Order of two Bloch levels at M in a tetragonal lattice with space group P422

A particle in the infinite continuum has H = −∇² + V, with

V = 1.5 C₁ + 0.8 C₂ − 0.8 C₃
C₁ = cos z
C₂ = cos x cos z + cos y cos z
C₃ = sin 2x sin y sin z − sin x sin 2y sin z

The coordinates are the phases bᵢ·r of the cell's reciprocal basis, so ∇² = ∂x² + ∂y² + 1.5∂z², with energies in units of ħ²b₁²/2m. Reciprocal vectors G = (h, j, l) have integer entries, and |G|² = h² + j² + 1.5l².

At Bloch vector k = (1/2, 1/2, 0), sector A is even under (x, y, z) → (−x, y, −z) and (−y, −x, −z). Sector B is even under (y, x, −z), and odd under (−x, −y, z). Bound their lowest levels, E_A and E_B, and Δ = E_B − E_A.

Bounds are rounded outwards (lower ones down, upper ones up), and each term in a sum's upper bound is rounded up. Percentages and bounds on Δ come from the printed numbers.

Term by term V ≥ −(1.5×1 + 0.8×2 + 0.8×2) = −4.7, and subdividing the cell proves V ≥ v = −3.11.

Sector A has symmetrized waves of kinetic energy 0.5, 2, 2.5, …, of which six are needed.

function | kinetic energy t | mean square
f₁ = cos(x/2) cos(y/2) | 0.5 | 1/4
f₂ = cos(x/2) cos(y/2) cos z | 2 | 1/8
f₃ = cos(3x/2) cos(y/2) cos z + cos(x/2) cos(3y/2) cos z | 4 | 1/4
f₄ = sin(3x/2) sin(y/2) sin z − sin(x/2) sin(3y/2) sin z | 4 | 1/4
f₅ = sin(5x/2) sin(y/2) sin z − sin(x/2) sin(5y/2) sin z | 8 | 1/4
f₆ = sin(5x/2) sin(3y/2) sin z − sin(3x/2) sin(5y/2) sin z | 10 | 1/4

C₁f₁ = f₂
C₂f₁ = f₂ + (1/2) f₃
C₃f₁ = (1/4) f₄ + (1/4) f₅ + (1/4) f₆
Vf₁ = 2.3 f₂ + 0.4 f₃ − 0.2 f₄ − 0.2 f₅ − 0.2 f₆

So f₁ has energy θ = 0.5, and squared couplings (after normalization) w₂ = 2.3²/2 = 2.645, w₃ = 0.4² = 0.16, w₄ = 0.2² = 0.04, w₅ = 0.2² = 0.04 and w₆ = 0.2² = 0.04. W = V − v is nonnegative with mean 3.11 in f₁, so Cauchy–Schwarz gives W ≥ |Wf₁⟩⟨Wf₁|/⟨f₁, Wf₁⟩ (Aronszajn). This rank-one term lifts the lowest level of −∇² + v from −2.61 to at least E, for any E between that and the next level, −1.11, at which Σ w/(t + v − E) ≤ 3.11²/(E + 2.61) − 3.11. At E = −1.56 the left side is 2.645/0.45 + 0.2/2.45 + 0.04/6.45 + 0.04/8.45 ≤ 5.878 + 0.082 + 0.007 + 0.005 = 5.972 and the right is at least 6.101, so E_A ≥ −1.56. V averages 0 in f₂, so f₁ + u f₂ has energy (0.5 + 2.3 u + u²)/(1 + 0.5 u²), and u = −0.91 gives E_A ≤ −0.54.

Sector B starts at t = 0.5, 2, 2, …, of which seven are needed.

function | t | mean square
g₁ = sin(x/2 + y/2) | 0.5 | 1/2
g₂ = sin(x/2 + y/2) cos z | 2 | 1/4
g₃ = sin(3x/2 + y/2) sin z − sin(x/2 + 3y/2) sin z | 4 | 1/2
g₄ = sin(3x/2 + y/2) cos z + sin(x/2 + 3y/2) cos z | 4 | 1/2
g₅ = sin(3x/2 − 3y/2) sin z | 6 | 1/4
g₆ = sin(5x/2 − y/2) sin z + sin(x/2 − 5y/2) sin z | 8 | 1/2
g₇ = sin(5x/2 + 3y/2) sin z − sin(3x/2 + 5y/2) sin z | 10 | 1/2

C₁g₁ = g₂
C₂g₁ = (1/2) g₄
C₃g₁ = (1/4) g₃ − (1/2) g₅ + (1/4) g₆ − (1/4) g₇
Vg₁ = 1.5 g₂ − 0.2 g₃ + 0.4 g₄ + 0.4 g₅ − 0.2 g₆ + 0.2 g₇

Here θ = 0.5, and w₂ = 1.5²/2 = 1.125, w₃ = 0.2² = 0.04, w₄ = 0.4² = 0.16, w₅ = 0.4²/2 = 0.08, w₆ = 0.2² = 0.04 and w₇ = 0.2² = 0.04. Now W has mean 3.11, and E = −1.36 lies between −2.61 and −1.11. The sum is 1.125/0.25 + 0.2/2.25 + 0.08/4.25 + 0.04/6.25 + 0.04/8.25 ≤ 4.500 + 0.089 + 0.019 + 0.007 + 0.005 = 4.620, against 3.11²/1.25 − 3.11 ≥ 4.627, so E_B ≥ −1.36. V averages 0 in g₂, so g₁ + u g₂ has energy (0.5 + 1.5 u + u²)/(1 + 0.5 u²), and u = −0.73 gives E_B ≤ −0.04.

So far −0.82 ≤ Δ ≤ 1.52, which leaves the order open. Now let P project on a sector's n functions of least kinetic energy, listed above or not. Ritz's upper bound ignores the rest. Schur's lower bound keeps the couplings to them, but lowers V to −3.11 among them. Aronszajn's lowers W = V + 3.11 ≥ 0 to WP(PWP)⁻¹PW, and also bounds the second level, which Temple's inequality needs.

sector | n | Ritz (upper) | Schur | Aronszajn | Temple | (upper − best lower)/splitting | time
A | 1 | 0.50 | −2.15 | −1.56 | no bound | 402% | 3 ms
A | 3 | −0.55 | −0.83 | −0.76 | −1.14 | 41% | 3 ms
A | 7 | −0.60 | −0.74 | −0.72 | −0.86 | 23% | 4 ms
A | 16 | −0.6791 | −0.6821 | −0.6820 | −0.6938 | 0.57% | 3 ms
A | 37 | −0.681423 | −0.681476 | −0.681475 | −0.681866 | 0.010% | 5 ms
A | 85 | −0.68146856 | −0.68146871 | −0.68146871 | −0.68147060 | 2.9×10⁻⁵% | 16 ms
B | 1 | 0.50 | −1.66 | −1.36 | no bound | 363% | 4 ms
B | 3 | −0.04 | −0.72 | −0.66 | no bound | 121% | 4 ms
B | 9 | −0.120 | −0.208 | −0.200 | −0.373 | 16% | 3 ms
B | 20 | −0.155 | −0.175 | −0.174 | −0.228 | 3.7% | 6 ms
B | 47 | −0.16804 | −0.16886 | −0.16884 | −0.17390 | 0.16% | 12 ms
B | 106 | −0.1686980 | −0.1687030 | −0.1687030 | −0.1687685 | 0.00098% | 30 ms

Hence 0.51276556 ≤ Δ ≤ 0.51277071, and A is lower. Among all the levels at this k (uncertified), E_A is band 1 and E_B is shared by bands 2 and 3.

First-order perturbation theory gives Δ = 0, missing the splitting. Second order gives 0.5 − 2.645/1.5 − 0.2/3.5 − 0.04/7.5 − 0.04/9.5 ≈ −1.330 for A, which is provably too low, by about 126% of |Δ|. For B it gives 0.5 − 1.125/1.5 − 0.2/3.5 − 0.08/5.5 − 0.04/7.5 − 0.04/9.5 ≈ −0.331, which is provably too low, by about 32% of |Δ|.

Against E_B ≈ −0.1687, at n = 9 the Ritz value, −0.1207, is 0.0480 too high and the Schur bound, −0.2074, is 0.0387 too low. The omitted part of the state has mean kinetic energy 7.0 and mean potential −0.1 (uncertified), where the bound assumes −3.11. Giving every omitted function the least of their kinetic energies, 4.5, makes the Schur bound −0.3406, which multiplies its error by 4.4. Using the floor −4.7 instead makes the Schur bound −0.3274, which multiplies its error by 4.1.